Extinction rate of an epidemic with a latent stage

Each site of an infinite chain is empty (0) or holds a particle (exposed, E, or infectious, I). Strings of adjacent sites change as follows:
I → 0 at rate 1
E → I at rate 0.5
I0 → IE and 0I → EI at rate 0.5 each
E → 0 at rate 2
Bound the gap α above the empty state: the supremum of the rates at which the mean particle number decays exponentially from every finite start.

Bounds are rounded outwards (lower ones down, upper ones up). Percentages come from the printed bounds.

Let [w] count the occurrences of a pattern w, with * for any site, and let a prime denote the expected rate of change. Empty sites can be eliminated, as in [E0] = [E] − [EE] − [EI]. Then
[E]′ = −2.5[E] + [I] − 0.5[EI] − 0.5[IE] − [II]
[I]′ = 0.5[E] − [I]
[EI]′ = 0.5[I] + 0.5[EE] − 4[EI] − 0.5[II] + 0.5[I*I] − 0.5[IEI] − 0.5[III]
[IE]′ = 0.5[I] + 0.5[EE] − 4[IE] − 0.5[II] + 0.5[I*I] − 0.5[IEI] − 0.5[III]
[II]′ = 0.5[EI] + 0.5[IE] − 2[II]

Lower bounds. These equations need not close. It is enough to find a combination F, at least a multiple of the particle number, with F′ ≤ −γF in every finite configuration; then α ≥ γ.
- F = 3[E] + 10[I] has F′ = −2.5[E] − 7[I] − 1.5[EI] − 1.5[IE] − 3[II]. On the configurations E, I, EE, EI, IE, II, −F′/F is 0.83, 0.70, 0.83, 0.85, 0.85, 0.85. In general −F′ − 0.7F = 0.4[E] + 1.5[EI] + 1.5[IE] + 3[II] ≥ 0, so α ≥ 0.7.
- F = 6[E] + 20[I] − [EI] − [IE] − 4[II] = 6[E] + 16[I] + 3[0I] + 2[EI] + [I0] has F′ = −5[E] − 15[I] − [EE] − [EI] − [IE] + 3[II] − [I*I] + [IEI] + [III]. On the configurations E, I, EE, EI, IE, II, −F′/F is 0.83, 0.75, 0.92, 0.84, 0.84, 0.75. In general −F′ − 0.75F = 0.5[E] + [EE] + 1.75[EI] + 1.75[IE] + [I0I] ≥ 0, so α ≥ 0.75.

Upper bounds. Ending the process once its particles span more than 2 sites only speeds the decay. The shapes E, I, EE, EI, IE, II then have the generator G = [[−2.5,0.5,0,0,0,0], [0,−2,0,0.5,0.5,0], [4,0,−5,0.5,0.5,0], [1,2,0,−4,0,0.5], [1,2,0,0,−4,0.5], [0,2,0,0,0,−3]]. The vector f = (6, 18, 10, 17, 17, 18) has −Gf = (6, 19, 9, 17, 17, 18) ≤ 1.06f, so α ≤ 1.06. Widths 1, 2, 3, 5, 7 with f optimized give 2.00, 1.04, 0.828, 0.7841, 0.782681 (the last in 2 s).

An F with F′ ≥ −γF likewise gives α ≤ γ. Linear programs over the patterns up to each length, verified in integers, give:
length | α ≥ | α ≤ | seconds
1 | 0.719 | 1.00 | 0.2
2 | 0.78198 | 0.824 | 0.3
3 | 0.782620 | 0.7892 | 0.3
4 | 0.782630 | 0.7838 | 1
5 | 0.782630 | 0.78282 | 15

So 0.782630 ≤ α ≤ 0.782681, a width of 0.0065% of the upper bound. Counts of single sites reach 92% of the upper bound.